Order of two Bloch levels at Γ in a body-centred tetragonal lattice with space group I4̄2d

A particle in the infinite continuum has H = −∇² + V, with

V = −0.5 C₁
C₁ = cos(2x + y) cos z − cos(2x − y) sin z + cos(x + 2y) sin z + cos(x − 2y) cos z

The coordinates are the phases bᵢ·r of the conventional cell's reciprocal basis, so ∇² = ∂x² + ∂y² + 0.75∂z², with energies in units of ħ²b₁²/2m. Reciprocal vectors G = (h, j, l) have integer entries with h + j + l even, and |G|² = h² + j² + 0.75l².

At Bloch vector k = (0, 0, 0), sector A is even under (x, y, z) → (−y, x, −z), and odd under (−y, −x + π, z + π/2). Sector B is odd under (−y, −x + π, z + π/2) and (y, −x, −z). Bound their lowest levels, E_A and E_B, and Δ = E_B − E_A.

Bounds are rounded outwards (lower ones down, upper ones up). Percentages, and bounds on Δ for this V, come from the printed numbers.

Term by term V ≥ −(0.5×4) = −2, and subdividing the cell proves V ≥ v = −1.25.

Sector A has symmetrized waves of kinetic energy 1.75, 2, 3, …, of which eleven are needed.

function | kinetic energy t | mean square
f₁ = cos x cos z − cos x sin z + cos y cos z + cos y sin z | 1.75 | 1
f₂ = cos x cos y | 2 | 1/4
f₃ = cos(2x + y) sin z + cos(2x − y) cos z + cos(x + 2y) cos z − cos(x − 2y) sin z | 5.75 | 1
f₄ = cos 2x cos 2z + cos 2y cos 2z | 7 | 1/2
f₅ = cos 3x cos z − cos 3x sin z + cos 3y cos z + cos 3y sin z | 9.75 | 1
f₆ = cos 3x cos y + cos x cos 3y | 10 | 1/2
f₇ = cos 2x cos 2y cos 2z | 11 | 1/8
f₈ = sin 2x sin 2y sin 2z | 11 | 1/8
f₉ = sin 3x sin y cos 2z − sin x sin 3y cos 2z | 13 | 1/4
f₁₀ = cos 3x cos y sin 2z − cos x cos 3y sin 2z | 13 | 1/4
f₁₁ = cos(3x + 2y) cos z − cos(3x − 2y) sin z + cos(2x + 3y) sin z + cos(2x − 3y) cos z | 13.75 | 1

C₁f₁ = f₂ + (1/2) f₄ + (1/2) f₆ + f₇ − f₈ − (1/2) f₉ − (1/2) f₁₀
Vf₁ = −0.5 f₂ − 0.25 f₄ − 0.25 f₆ − 0.5 f₇ + 0.5 f₈ + 0.25 f₉ + 0.25 f₁₀
C₁f₂ = (1/4) f₁ + (1/4) f₃ + (1/4) f₅ + (1/4) f₁₁
Vf₂ = −0.125 f₁ − 0.125 f₃ − 0.125 f₅ − 0.125 f₁₁

So f₁ has energy θ = 1.75, and squared couplings (after normalization) w₂ = 0.5²/4 = 0.0625, w₄ = 0.25²/2 = 0.03125, w₆ = 0.25²/2 = 0.03125, w₇ = 0.5²/8 = 0.03125, w₈ = 0.5²/8 = 0.03125, w₉ = 0.25²/4 = 0.015625 and w₁₀ = 0.25²/4 = 0.015625. Orthogonal to f₁ and f₂, H ≥ t + v ≥ 3 − 1.25 = 1.75. So E = 1.56 is a lower bound if the Schur complement of H − E on f₁ and f₂ is nonnegative. Each other function lowers that by at most the product of its couplings over t + v − E, which leaves [[a, b], [b, c]], with
a = 0.19 − 0.03125/4.19 − 0.03125/7.19 − 0.0625/8.19 − 0.03125/10.19 ≥ 0.167
c = 0.11 − 0.015625/2.94 − 0.015625/6.94 − 0.015625/10.94 ≥ 0.101
b = −0.125
As a > 0 and ac ≥ b², E_A ≥ 1.56. From above, f₁ + u f₂ has energy (1.75 − 0.25 u + 0.5 u²)/(1 + 0.25 u²), and u = 1.2 gives E_A ≤ 1.60.

Sector B starts at t = 1.75, 2, 3, …, of which twelve are needed.

function | t | mean square
g₁ = cos x cos z + cos x sin z − cos y cos z + cos y sin z | 1.75 | 1
g₂ = sin x sin y | 2 | 1/4
g₃ = cos 2x − cos 2y | 4 | 1
g₄ = cos(2x + y) sin z − cos(2x − y) cos z + cos(x + 2y) cos z + cos(x − 2y) sin z | 5.75 | 1
g₅ = cos 2x sin 2z + cos 2y sin 2z | 7 | 1/2
g₆ = cos 3x cos z + cos 3x sin z − cos 3y cos z + cos 3y sin z | 9.75 | 1
g₇ = sin 3x sin y + sin x sin 3y | 10 | 1/2
g₈ = sin 2x sin 2y cos 2z | 11 | 1/8
g₉ = cos 2x cos 2y sin 2z | 11 | 1/8
g₁₀ = cos 3x cos y cos 2z − cos x cos 3y cos 2z | 13 | 1/4
g₁₁ = sin 3x sin y sin 2z − sin x sin 3y sin 2z | 13 | 1/4
g₁₂ = cos(3x + 2y) cos z + cos(3x − 2y) sin z + cos(2x + 3y) sin z − cos(2x − 3y) cos z | 13.75 | 1

C₁g₁ = −g₂ − (1/2) g₃ + (1/2) g₅ − (1/2) g₇ + g₈ + g₉ + (1/2) g₁₀ − (1/2) g₁₁
Vg₁ = 0.5 g₂ + 0.25 g₃ − 0.25 g₅ + 0.25 g₇ − 0.5 g₈ − 0.5 g₉ − 0.25 g₁₀ + 0.25 g₁₁
C₁g₂ = −(1/4) g₁ + (1/4) g₄ + (1/4) g₆ − (1/4) g₁₂
Vg₂ = 0.125 g₁ − 0.125 g₄ − 0.125 g₆ + 0.125 g₁₂

Here θ = 1.75, and w₂ = 0.5²/4 = 0.0625, w₃ = 0.25² = 0.0625, w₅ = 0.25²/2 = 0.03125, w₇ = 0.25²/2 = 0.03125, w₈ = 0.5²/8 = 0.03125, w₉ = 0.5²/8 = 0.03125, w₁₀ = 0.25²/4 = 0.015625 and w₁₁ = 0.25²/4 = 0.015625. Keeping g₁ and g₂, with E = 1.53 below 3 − 1.25:
a = 0.22 − 0.0625/1.22 − 0.03125/4.22 − 0.03125/7.22 − 0.0625/8.22 − 0.03125/10.22 ≥ 0.146
c = 0.1175 − 0.015625/2.97 − 0.015625/6.97 − 0.015625/10.97 ≥ 0.108
b = 0.125
As a > 0 and ac ≥ b², E_B ≥ 1.53. From above, g₁ + u g₂ has energy (1.75 + 0.25 u + 0.5 u²)/(1 + 0.25 u²), and u = −1.2 gives E_B ≤ 1.60.

So far −0.07 ≤ Δ ≤ 0.04, which leaves the order open. Now let P project on a sector's n functions of least kinetic energy, listed above or not. Ritz's upper bound ignores the rest. Schur's lower bound keeps the couplings to them, but lowers V to −1.25 among them. Aronszajn's lowers W = V + 1.25 ≥ 0 to WP(PWP)⁻¹PW, and also bounds the second level, which Temple's inequality needs.

sector | n | Ritz (upper) | Schur | Aronszajn | Temple | (upper − best lower)/splitting | time
A | 1 | 1.75 | 0.68 | 0.73 | no bound | 5042% | 4 ms
A | 3 | 1.596 | 1.569 | 1.569 | 1.280 | 133% | 4 ms
A | 7 | 1.587 | 1.571 | 1.572 | 1.354 | 74% | 4 ms
A | 17 | 1.573850 | 1.573819 | 1.573819 | 1.572860 | 0.15% | 5 ms
A | 40 | 1.5738247 | 1.5738212 | 1.5738212 | 1.5736578 | 0.017% | 8 ms
A | 90 | 1.57382144 | 1.57382142 | 1.57382142 | 1.57382133 | 9.9×10⁻⁵% | 18 ms
B | 1 | 1.75 | 0.68 | 0.73 | no bound | 5042% | 4 ms
B | 3 | 1.596 | 1.531 | 1.535 | 1.175 | 302% | 4 ms
B | 7 | 1.567 | 1.551 | 1.551 | 1.333 | 79% | 4 ms
B | 16 | 1.5553 | 1.5534 | 1.5534 | 1.5200 | 9.4% | 5 ms
B | 39 | 1.5535982 | 1.5535931 | 1.5535931 | 1.5533643 | 0.025% | 9 ms
B | 88 | 1.55359336 | 1.55359335 | 1.55359335 | 1.55359324 | 4.9×10⁻⁵% | 22 ms

Hence −0.02022809 ≤ Δ ≤ −0.02022806, and B is lower. The table's percentages take the splitting as 0.020228075. Among all the levels at this k (uncertified), E_A is band 5 and E_B is band 4.

First-order perturbation theory gives Δ = 0, missing the splitting. Second order gives 1.75 − 0.0625/0.25 − 0.03125/5.25 − 0.03125/8.25 − 0.0625/9.25 − 0.03125/11.25 ≈ 1.4807 for A, which is provably too low, by about 460% of |Δ|. For B it gives 1.75 − 0.0625/0.25 − 0.0625/2.25 − 0.03125/5.25 − 0.03125/8.25 − 0.0625/9.25 − 0.03125/11.25 ≈ 1.4529, which is provably too low, by about 498% of |Δ|.

With λV in place of V, the two unrounded second-order sums predict Δ ≈ −0.027778 λ².

λ | predicted | certified Δ
−1 | −0.0278 | [−0.0203, −0.0202]
0.25 | −0.00174 | [−0.00165, −0.00164]
0.5 | −0.00694 | [−0.00594, −0.00593]
1 | −0.0278 | [−0.0203, −0.0202]
2 | −0.111 | [−0.0704, −0.0703]
4 | −0.444 | [−0.257, −0.256]